Cutting an 11-site piece of the triangular lattice into fragments: lower bounds in the attractive Hubbard model

The sites, with one orbital each, lie on a triangular grid:

       1
     2   3
   4       5   6
 7   8   9  10
          11

The 16 nearest-neighbour bonds are 1–2–3, 5–6, 7–8–9–10–11, 1–3, 2–4, 3–5, 4–7, 4–8, 5–9, 5–10, 6–10 and 9–11. The Hamiltonian is H = −t Σ hᵢⱼ + U Σ nᵢ↑nᵢ↓, where hᵢⱼ = Σσ (c†ᵢσ cⱼσ + h.c.) hops along a bond. Here t = 1 and U = −6, so energies are in units of t.

We bound E₀, the lowest energy of this finite lattice model with six electrons, using interacting pieces of at most five sites.

Bounds are rounded outwards (lower ones down, upper ones up, after a tiny safety margin that can shift even round values). Gaps and percentages come from the printed numbers.

From above, the best determinant found gives −21.944 and a Lanczos vector of spin 0 over 27,225 determinants gives E₀ ≤ −23.882, with a hopping energy of −10.9. For a lower bound, put xᵢ = nᵢ − 1 and qᵢ = xᵢ²/2. Since Σxᵢ = −5, the on-site terms equal −6Σqᵢ + 15, and any multiple μ(Σxᵢ + 5) can be subtracted. If H is cut into pieces, E₀ is at least the sum of their lowest eigenvalues, each taken over all electron numbers N and spins S (Anderson's bound).

Start with the bonds. Each term is shared equally among those of the 16 pieces that contain it. Here μ = −1.8, which leaves a constant of 24. Like pieces share a row.

piece | how many | N, S | energy ≥
−h₁₂ − 3q₁ − 2q₂ + 0.9x₁ + 0.6x₂ | 4 | 0, 0 | −4.001
−h₂₃ − 2(q₂ + q₃) + 0.6(x₂ + x₃) | 3 | 2, 0 | −3.237
−h₃₅ − 2q₃ − 1.5q₅ + 0.6x₃ + 0.45x₅ | 2 | 2, 0 | −3.070
−h₅₆ − 1.5q₅ − 3q₆ + 0.45x₅ + 0.9x₆ | 4 | 0, 0 | −3.601
−h₅₉ − 1.5(q₅ + q₉) + 0.45(x₅ + x₉) | 3 | 2, 0 | −2.887

So E₀ ≥ 24 − 4×4.001 − 3×3.237 − 2×3.070 − 4×3.601 − 3×2.887 = −30.920. The pieces' ground states disagree: ⟨q₅⟩ is 0.338 in {5, 9} but 0.500 in {5, 6} (the symmetry-averaged trial state has 0.410). Moving a little of a term to the piece where it contributes the higher energy raises the sum.

The next table tunes the shares, then adds a free-electron piece that spans the whole graph (its minimum is −Σ|one-electron levels|), and then lets overlapping pieces trade terms Sᵢ·Sⱼ, xᵢxⱼ and longer hops that cancel in the sum. Each entry has its own tuned μ. A piece that lies inside a larger one is dropped.

pieces | how many | sites in each | equal | tuned | free piece | trades | gap/hopping energy | seconds
bonds | 16 | 2 | −30.78 | −29.33 | −28.45 | −28.45 | 42% | 0.6
stars (a site and its neighbours) | 7 | 4–5 | −25.73 | −24.63 | −24.63 | −24.57 | 6.3% | 1.7
connected triples | 24 | 3 | −29.32 | −26.90 | −26.72 | −25.85 | 18% | 5.0
connected sets of four | 38 | 4 | −28.10 | −25.26 | −25.26 | −24.90 | 9.3% | 10

For the stars, the three steps remove 60%, 0% and 3% of the equal shares' gap.

Here is a whole certificate on the stars, with the shares from the column “tuned” rounded. Here μ = −0.35, which leaves a constant of 16.75. Copies are images under the symmetry (1↔7, 2↔4, 3↔8, 5↔9, 6↔11). A piece's slack is its mean in the symmetry-averaged trial state less its bound.

piece | copies | N, S | energy ≥ | slack
−0.75h₁₂ − 0.29h₁₃ − 0.53h₂₃ − 0.5h₂₄ − 3.11q₁ − 5.05q₂ − 1.27q₃ + 0.08q₄ + 0.19x₁ + 0.31x₂ + 0.05x₃ + 0.02x₄ | 2 | 4, 0 | −5.812 | 0.088
−0.25h₁₂ − 0.71h₁₃ − 0.47h₂₃ − 0.46h₃₅ − 2.89q₁ − 1.03q₂ − 4.8q₃ + 0.08q₅ + 0.16x₁ + 0.02(x₂ + x₅) + 0.24x₃ | 2 | 4, 0 | −5.321 | 0.082
−0.54h₃₅ − 0.76h₅₆ − 0.43h₅₉ − 0.53h₅,₁₀ − 0.38h₆,₁₀ − 0.17h₉,₁₀ + 0.07q₃ − 5.19q₅ − 3.45q₆ − 0.33q₉ − 1.43q₁₀ + 0.06x₃ + 0.38x₅ + 0.19x₆ − 0.02x₉ + 0.04x₁₀ | 2 | 2, 0 | −6.600 | 0.182
−0.24(h₅₆ + h₉,₁₁) − 0.14h₅₉ − 0.3(h₅,₁₀ + h₉,₁₀) − 0.62(h₆,₁₀ + h₁₀,₁₁) − 0.56(q₅ + q₉) − 2.55(q₆ + q₁₁) − 3.14q₁₀ − 0.03(x₅ + x₉) + 0.16(x₆ + x₁₁) + 0.27x₁₀ | 1 | 4, 0 | −5.935 | 0.062

So E₀ ≥ 16.75 − 2×5.812 − 2×5.321 − 2×6.600 − 5.935 = −24.651. The slacks of all copies add up to 0.766, which is this certificate's gap up to rounding, and 48% of that lies in the piece on {3, 5, 6, 9, 10} and its image. The best entry in the table of all the cuts gives −24.57 ≤ E₀ ≤ −23.882.